Ising model on the triangles-in-kagome lattice, with J₁, J₁′, W and h

The infinite triangles-in-kagome lattice has sites (2,0), (0,2), (2,2) of type A and (−1,−1), (2,−1), (1,1), (2,1), (−1,2), (1,2) of type B, repeated with periods (4,0) and (0,4), with metric R² = x² + xy + y². Each site has a spin σ = ±1, and H = Σ J σᵢσⱼ + Σ W σᵢσⱼσₖ − Σ h σᵢ, counting each pair once, with couplings labelled by symmetry class. W acts on every image of the equilateral triangle (1,1), (2,1), (1,2) (2/9 per site).

class | R² | example | pairs per site
1 | 1 | (2,0) to (1,1), A–B | 4/3
1′ | 1 | (1,1) to (2,1), B–B | 2/3

Bound the ground-state energy per site, E₀, for (J₁, J₁′, W, h) = (10, 11, 1, 1), (8, 9, −1, 1) and (4, −1, 2, 1).

With spatial averages M = ⟨σ⟩, C = ⟨σᵢσⱼ⟩ and T = ⟨σᵢσⱼσₖ⟩, the energy per site is E = (4/3)J₁C₁ + (2/3)J₁′C₁′ + (2/9)WT − (1/3)hM_A − (2/3)hM_B. An inequality that holds in every state of a small cluster can be averaged over all the cluster's symmetry images. That makes it a linear constraint on these moments in any configuration, periodic or not. Below, a, b, c, … are the values on a cluster's sites, in order, and brackets give the classes of their pairs. Each step adds a constraint that the last optimum violates, and minimizes E again. The steps were picked from a wider search, with the final certificate known.

For (10, 11, 1, 1), E = −(1/3)M_A − (2/3)M_B + (40/3)C₁ + (22/3)C₁′ + (2/9)T. Term by term, E ≥ −197/9 at the moments (M_A, M_B, C₁, C₁′, T) = (1, 1, −1, −1, −1).
On the pair a (2,0), b (1,1) [types AB; in class 1], L₁ = ⟨(1−a)(1−b)⟩ = 1 − M_A − M_B + C₁ ≥ 0. It was −2 at the last optimum; now linear programming gives E ≥ −191/9 at (−1, 1, −1, −1, −1).
On (1,1), (2,1) [types BB; in class 1′], L₂ = ⟨(1−a)(1−b)⟩ = 1 − 2M_B + C₁′ ≥ 0. It was −2; now E ≥ −188/9 at (0, 0, −1, −1, −1).
On the equilateral triangle a (2,0), b (1,1), c (2,1) [types ABB; ab, ac in class 1; bc in 1′], ⟨(a+b+c)²⟩ = 3 + 4C₁ + 2C₁′ ≥ 1, as the sum is odd, so L₃ = 1 + 2C₁ + C₁′ ≥ 0. It was −2; now E ≥ −71/9 at (1, 0, 0, −1, −1).
On (1,1), (2,1), (1,2) [types BBB; all pairs in class 1′], (a+b+c)² ≥ 1 gives L₄ = 1 + 3C₁′ ≥ 0. It was −2; now E ≥ −67/9 at (1/3, 1/3, −1/3, −1/3, −1).
The certificate is E + 67/9 = (1/3)L₁ + (1/6)L₂ + (13/2)L₃ + (2/9)L₄ + (2/9)(1 + T), in which no term is negative. From above, a search of periodic cells suggests σ = −1 only where x + 2y ≡ 0 mod 4 (9-site cell). Per cell 8 of 12 and 4 of 6 pairs are antiparallel, which matches the optimum, so E₀ = −67/9.
Relative to the ordering energy (a uniformly random configuration’s energy minus this one’s), 67/9, the gap went 194%, 185%, 181%, 6.0%, 0, and dropping one constraint reopens it to 3.0% (L₁), 3.0% (L₂), 116% (L₃) or 6.0% (L₄). For general couplings the multipliers are h/3 on L₁, h/6 on L₂, (4J₁ − h)/6 on L₃, (2J₁′ − 2J₁)/9 on L₄ and 2W/9 on (1 + T). Varying J₁′ alone, the proof holds for J₁′ ≥ 10.

For (8, 9, −1, 1), E = −(1/3)M_A − (2/3)M_B + (32/3)C₁ + 6C₁′ − (2/9)T. With L₁ to L₄, E ≥ −55/9 at (1/3, 1/3, −1/3, −1/3, 1).
On (1,1), (2,1), (1,2) [types BBB; all pairs in class 1′; abc in T], L₅ = ⟨(1−a)(1−b)(1−c)⟩ = 1 − 3M_B + 3C₁′ − T ≥ 0. It was −2; now E ≥ −53/9 at (1, −1/3, −1/3, −1/3, 1).
The certificate is E + 53/9 = (16/3)L₃ + (2/9)L₅ + (1/3)(1 − M_A). Take σ = −1 only where x + y ≡ 1 mod 2 (9-site cell). Per cell 8 of 12 and 4 of 6 pairs are antiparallel, which matches the optimum, so E₀ = −53/9.
Relative to the ordering energy, 53/9, the gap went 3.8%, 0, and dropping one constraint reopens it to 117% (L₃) or 3.8% (L₅). For general couplings the multipliers are (2W + 2h)/3 on L₁, (2J₁ − W − h)/3 on L₃, (2J₁′ + 3W + h − 2J₁)/9 on L₄, −2W/9 on L₅ and (−2W − h)/3 on (1 − M_A). Varying h alone, the proof holds for 1 ≤ h ≤ 2. Above 2 the structure is beaten by σ = −1 only where x + 2y ≡ 0 mod 4 (9-site cell), with moments (1/3, 1/3, −1/3, −1/3, −1).

For (4, −1, 2, 1), E = −(1/3)M_A − (2/3)M_B + (16/3)C₁ − (2/3)C₁′ + (4/9)T. With L₁ to L₅, E ≥ −61/9 at (−1, 1, −1, 1, −1).
On (1,1), (2,1), (1,2) [types BBB], add these lines, whose means follow the arrows:
  −(a + b + c) → −3M_B
  −(ab + ac + bc) → −3C₁′
  3abc → 3T
Over 2³ states the least sum is −3, so L₆ = 1 − M_B − C₁′ + T ≥ 0. It was −2; now E ≥ −55/9 at (1, −1, −1, 1, −1).
The certificate is E + 55/9 = (1/3)L₁ + (1/3)L₆ + 5(1 + C₁) + (1/3)(1 − C₁′) + (1/9)(1 + T). Take σ = +1 on type A and σ = −1 on type B. Per cell 12 of 12 and 0 of 6 pairs are antiparallel, which matches the optimum, so E₀ = −55/9.
Relative to the ordering energy, 55/9, the gap went 11%, 0, and dropping one constraint reopens it to 7.3% (L₁) or 11% (L₆). As M_B = −1 − L₆ + (1 − C₁′) + (1 + T), and M_B ≥ −1 always, any configuration within ε of E₀ has −1 ≤ M_B ≤ −1 + 9ε.

The searches whose results were kept took 0.2 s.